Random isotopes in a harmonic triangular lattice: the zero-point energy

Atoms of mass 1 (A) and 3 (B) on an infinite triangular lattice whose B atoms form a kagome net, with A atoms in its hexagons move in two dimensions. A spring along the unit vector d costs ½K(d·(x_i − x_j))², with K = 1 to first neighbours (3 springs per atom). Independently, with probability 1/2, each A atom has its mass multiplied by 4.
Bound the quantum ground-state energy per atom, e, with ħ = 1.

Bounds and ranges, including those in percent, are rounded outwards (lower ends down, upper ends up). Gaps and other percentages come from the printed bounds.

Let ξ = 1 or 1/4 be the factor on an A atom's inverse mass, so that ξ_k = ⟨ξᵏ⟩ = 5/8, 17/32, 65/128, 257/512. With D the force-constant matrix in mass-weighted coordinates, e = ½ tr √D per atom. This is 1.122760 to 1.122969 if every ξ = 1, and 0.915152 to 0.915272 if every ξ = 1/4. It is jointly concave in the ξ's and, as a trace norm, jointly convex in their square roots. By Jensen's inequality, the uniform crystal with ξ = 5/8 gives e ≤ 1.03511, and that with ξ = 9/16 = ⟨√ξ⟩² gives e ≥ 1.01805. With Φ the force constants, D has the spectrum of D′ = √Φ M⁻¹ √Φ, which is linear in the ξ's. Raising one ξ lowers D′^(−1/2), and with it the slope of e in any other, so e is also concave in the probability. Two pure domains thus give e ≥ 1/2 × 1.122760 + 1/2 × 0.915152 ≥ 1.01895.

At most μ₀ = 2 modes per atom can have ω > 0. The moments μ_k = tr Dᵏ per atom are sums over closed walks on the atoms. Staying has the matrix weight Σ K ddᵀ/m, and stepping along a spring −K ddᵀ/m. Using one A atom j times brings a factor ξ_j:
μ₁ = 3/2 + (3/2)ξ₁ = 39/16
μ₂ = 11/6 + ξ₁ + (9/2)ξ₂ = 931/192
μ₃ = 181/72 + (13/8)ξ₁ + (9/2)ξ₂ + (27/2)ξ₃ = 29435/2304
μ₄ = 100/27 + (47/18)ξ₁ + (15/2)ξ₂ + (1/3)ξ₁² + 18ξ₃ + (81/2)ξ₄ = 1076059/27648

Now 2e sums ω over the modes, and μ_k sums ω²ᵏ. By Hölder's inequality, e ≤ ½√(μ₀μ₁) ≤ 1.1040 and e ≥ ½√(μ₁³/μ₂) ≥ 0.8640. Polynomials that are nonnegative for ω ≥ 0 and have no odd power beyond ω, summed over the modes, do better:
(ω − 1)²(ω − 1.5)²(ω² + 5ω + 7.75) = ω⁶ − 8ω⁴ + 36.4375ω² − 46.875ω + 17.4375 ≥ 0, so 93.75e ≤ 17.4375μ₀ + 36.4375μ₁ − 8μ₂ + μ₃, or e ≤ 1.0419.
ω(ω − 1)²(ω − 2)²(11ω³ + 66ω² + 139ω + 108) = 11ω⁸ − 114ω⁶ + 411ω⁴ − 740ω² + 432ω ≥ 0, so 864e ≥ 740μ₁ − 411μ₂ + 114μ₃ − 11μ₄, or e ≥ 0.9712.

Such polynomials with n double roots need the moments up to μ_2n, and the best roots are Gauss nodes. The moments are exact, from an expansion in the fluctuations of ξ with the listed number of terms.
n | μ_2n/μ_(2n−1) | terms | e ≥ | e ≤ | gap/upper bound | seconds from n − 1 to n
2 | 3.05 | 792 | 0.980 | 1.037 | 5.5% | 0.006
3 | 3.37 | 2592 | 1.0054 | 1.0244 | 1.9% | 0.01
4 | 3.45 | 7650 | 1.0109 | 1.0219 | 1.1% | 0.03
5 | 3.48 | 21234 | 1.0148 | 1.0206 | 0.57% | 0.07
6 | 3.50 | 56094 | 1.0163 | 1.0200 | 0.36% | 0.2
8 | 3.52 | 374442 | 1.01787 | 1.01950 | 0.16% | 2
10 | 3.54 | 2377860 | 1.01840 | 1.01933 | 0.091% | 12
The moments haven't caught up with the lower bound from uniform crystals, and 1.01895 ≤ e ≤ 1.01933.

The random mixture lies at most 0.037% above two pure domains. At other probabilities, with n = 9 or the domains for the lower bound:
probability | μ₁ | μ₂ | e ≥ | e ≤ | excess over domains
0.1 | 2.8875 | 6563/960 | 1.10199 (domains) | 1.10244 | at most 0.041%
0.25 | 2.71875 | 2339/384 | 1.07085 (domains) | 1.07130 | at most 0.042%
0.75 | 2.15625 | 1385/384 | 0.96705 (domains) | 0.96746 | at most 0.042%
0.9 | 1.9875 | 2747/960 | 0.93591 (domains) | 0.93630 | at most 0.042%